Choosing moments to bound the energy of a seven-site cluster with 12 bonds in the extended Hubbard model

The seven sites have one orbital each, and the 12 bonds are 1–2–…–7, 1–5, 1–6, 2–6, 2–7, 3–6 and 4–6. The Hamiltonian is H = −t Σ hᵢⱼ + U Σ nᵢ↑nᵢ↓ + V Σ (nᵢ − 1)(nⱼ − 1), where hᵢⱼ = Σσ (c†ᵢσ cⱼσ + h.c.) hops along a bond. Here t = 1, U = 8 and V = 2 on the bonds, so energies are in units of t.

E₀ is the lowest energy of this finite lattice model with five electrons. Which of 11 families of constraints raise a lower bound on it most cheaply?

Bounds are rounded outwards (lower ones down, upper ones up). Unless stated otherwise, gaps and percentages come from the printed numbers.

The one-electron levels are −3.696, −1, −0.618, 0.178, 1.518, 1.618 and 2, so five free electrons leave an open shell, with one in the orbital at −0.618, at a total of −10.01. With the interaction, the best determinant found, with Sᶻ = 3/2, gives E₀ ≤ −5.241, and a Lanczos vector of spin 1/2 over 735 determinants gives E₀ ≤ −6.292. Their difference, 1.051, serves as the correlation energy.

A ground state chosen with total Sᶻ = ½ makes the matrix ⟨A†B⟩ positive semidefinite for A, B in any list of operators, and has ⟨A†(Σnᵢ − 5)⟩ = ⟨A†(Sᶻ − ½)⟩ = 0, so the least ⟨H⟩ under these conditions is a lower bound. The first list has 1, cᵢσ, nᵢ, nᵢ↑nᵢ↓, cᵢ↑cᵢ↓, the spins Sᵢ and their adjoints. Operators that lead to an impossible sector are set to annihilate the state. Averaging over the symmetry (1↔3, 4↔5) leaves 178 unknown moments, and the bound is −10.498. No state has the optimal moments found. They make site 6 empty, single and double with probabilities p₀ = 0.178, p₁ = 0.822 and p₂ = 0.000, for which Cauchy–Schwarz limits √(⟨h₁₆⟩² + ⟨h₂₆⟩² + ⟨h₃₆⟩² + ⟨h₄₆⟩² + ⟨h₅₆⟩² + ⟨h₆₇⟩²) to √(8p₁)(√p₀ + √p₂) = 1.08, yet they have √(0.857² + 0.911² + 0.857² + 0.789² + 0.789² + 0.577²) = 1.97.

At site 1 the equations of motion are
  [c₁↑, H] = −c₂↑ − c₅↑ − c₆↑ + 8n₁↓c₁↑ + φc₁↑,
  [n₁↓c₁↑, H] = 8n₁↓c₁↑ + φn₁↓c₁↑ − (n₁↓c₂↑ − S⁻₁c₂↓ + c†₂↓c₁↑c₁↓) − (n₁↓c₅↑ − S⁻₁c₅↓ + c†₅↓c₁↑c₁↓) − (n₁↓c₆↑ − S⁻₁c₆↓ + c†₆↓c₁↑c₁↓),
where φ = 2(n₂ − 1) + 2(n₅ − 1) + 2(n₆ − 1) is the potential of the other sites.
They suggest some of these 11 candidates, each taken together with adjoints, spin-rotated images and i ↔ j:
- Hubbard operators: nᵢ↓cᵢ↑ on the 7 sites
- bond hops: c†ᵢσ cⱼσ′ on the 12 bonds
- spin-dressed electrons: Sᶻᵢcⱼ↑ + S⁻ᵢcⱼ↓ on the 12 bonds
- charge-dressed electrons: nᵢcⱼ↑ on the 12 bonds
- pair-dressed holes: c†ⱼ↓cᵢ↑cᵢ↓ on the 12 bonds
- exchange operators: Sᵢ·Sⱼ on the 12 bonds
- distant spin dressings: Sᶻᵢcₖ↑ + S⁻ᵢcₖ↓ on the 9 pairs i, k two bonds apart
- distant charge dressings: nᵢcₖ↑ on the 9 pairs i, k two bonds apart
- two-site density matrices: ρ ⪰ 0 on the 12 bonds
- three-site density matrices: ρ ⪰ 0 on the 22 connected triples
- stationarity conditions: ⟨[H, A†B]⟩ = 0, true of any eigenstate, for A and B of the form cᵢ↑ or nᵢ↓cᵢ↑

Each round tries every candidate left. The table gives the share of the remaining gap that it closes, and in brackets the moments that it adds. Of those that close at least 2% and a third of the round's largest share, the best per added moment is kept. A row ends when its family is kept. We stop after six rounds. Figures for sets whose bounds aren't printed use unrounded values.

candidate | round 1 | round 2 | round 3 | round 4 | round 5 | round 6
Hubbard operators | 36% (74) | 38% (28)
bond hops | 64% (553) | 42% (523) | 24% (523) | 12% (429) | 13% (373) | 3% (268)
spin-dressed electrons | 0.1% (455) | 9% (409) | 21% (514) | 43% (765) | 49% (963)
charge-dressed electrons | 35% (403) | 20% (357) | 35% (441)
pair-dressed holes | 22% (369) | 13% (339) | 4% (465) | 15% (661) | 20% (803) | 21% (1060)
exchange operators | 0% (126) | <0.1% (126) | 0% (126) | 0% (126) | 0% (126) | 0% (82)
distant spin dressings | 0.1% (272) | 1% (272) | 10% (325) | 25% (641) | 24% (699) | 33% (700)
distant charge dressings | 17% (247) | 1% (247) | 21% (291) | 24% (305)
two-site density matrices | 40% (46)
three-site density matrices | 60% (2012) | 33% (1966) | 31% (1938) | 31% (1655) | 31% (1607) | 22% (1255)
stationarity conditions | 0% (92) | 0% (92) | 0% (92) | 3% (69) | 3% (69) | 3% (64)

round | added | moments | largest block | seconds for the kept set | E₀ ≥ | gap/correlation energy
1 | two-site density matrices | 224 | 14 | 0.2 | −8.813 | 240%
2 | Hubbard operators | 252 | 14 | 0.2 | −7.863 | 149%
3 | charge-dressed electrons | 693 | 24 | 0.4 | −7.321 | 98%
4 | distant charge dressings | 998 | 29 | 1.3 | −7.078 | 75%
5 | spin-dressed electrons | 1961 | 44 | 9.3 | −6.692 | 38%
6 | distant spin dressings | 2661 | 53 | 19 | −6.561 | 26%

The distant charge dressings work together with the Hubbard operators: they raise the bound by 0.032 in round 2, but by 0.336 in round 3. Once the two-site density matrices are in, the gain from distant charge dressings falls from 0.700 to 0.032. Leaving one family out of the final set multiplies its gap by 1.00 (two-site density matrices), 3.6 (Hubbard operators), 2.6 (charge-dressed electrons), 1.60 (distant charge dressings), 2.2 (spin-dressed electrons) and 1.49 (distant spin dressings).

Here are some uncertified moments of the optima found, beside the symmetry-averaged trial state's. Spin correlations are left out where the energy needn't fix them yet.

moment | round 1 | round 2 | round 6 | trial state
⟨n₁⟩ | 0.704 | 0.703 | 0.677 | 0.631
⟨n₂⟩ | 0.695 | 0.723 | 0.772 | 0.829
⟨n₄⟩ | 0.762 | 0.679 | 0.702 | 0.719
⟨n₆⟩ | 0.858 | 0.881 | 0.834 | 0.818
⟨n₇⟩ | 0.514 | 0.632 | 0.635 | 0.653
⟨n₁↑n₁↓⟩ | 0.007 | 0.022 | 0.018 | 0.016
⟨n₂↑n₂↓⟩ | 0.045 | 0.062 | 0.058 | 0.075
⟨n₄↑n₄↓⟩ | 0.015 | 0.021 | 0.031 | 0.039
⟨n₆↑n₆↓⟩ | 0.050 | 0.114 | 0.088 | 0.093
⟨n₇↑n₇↓⟩ | 0.005 | 0.009 | 0.010 | 0.013
⟨h₁₂⟩ | 0.609 | 0.579 | 0.517 | 0.462
⟨h₁₅⟩ | 0.868 | 0.852 | 0.743 | 0.737
⟨h₁₆⟩ | 0.828 | 0.691 | 0.668 | 0.746
⟨h₂₆⟩ | 0.899 | 0.825 | 0.669 | 0.700
⟨h₂₇⟩ | 1.097 | 1.011 | 0.951 | 1.123
⟨S₁·S₂⟩ | – | – | −0.052 | −0.022
⟨S₁·S₅⟩ | – | – | −0.078 | −0.047
⟨S₁·S₆⟩ | – | – | −0.107 | −0.134
⟨S₂·S₆⟩ | – | – | −0.088 | −0.096

The mean occupations per one-electron orbital, each rounded on its own, are:

level | round 1 | round 2 | round 6 | trial state
−3.696 | 1.968 | 1.915 | 1.833 | 1.834
−1.000 | 1.662 | 1.511 | 1.453 | 1.666
−0.618 | 1.252 | 1.156 | 1.027 | 0.979
0.178 | 0.049 | 0.313 | 0.327 | 0.176
1.518 | 0.047 | 0.077 | 0.190 | 0.169
1.618 | 0.001 | 0.005 | 0.096 | 0.093
2.000 | 0.021 | 0.022 | 0.074 | 0.083

With the multipliers checked in interval arithmetic, the families kept give −6.561 ≤ E₀ ≤ −6.292. For other values of V, here is the bracket with the first list and Hubbard operators, and the share of it that one more family closes. Families that would need 1800 moments or more in the original model are left out.

V | 0 | 1 | 4 | 8
E₀ ≤ | −6.769 | −6.405 | −8.744 | −26.066
E₀ ≥ | −7.921 | −8.337 | −11.818 | −28.883
bond hops | 13% | 42% | 69% | 61%
spin-dressed electrons | 63% | 36% | 6% | 14%
charge-dressed electrons | 22% | 48% | 69% | 98%
pair-dressed holes | 10% | 13% | 5% | 12%
exchange operators | 0% | 0% | 0% | 0%
distant spin dressings | 51% | 25% | 2% | 1%
distant charge dressings | 12% | 43% | 50% | 52%
two-site density matrices | 16% | 38% | 22% | 79%
stationarity conditions | 4% | 0% | 0% | 0%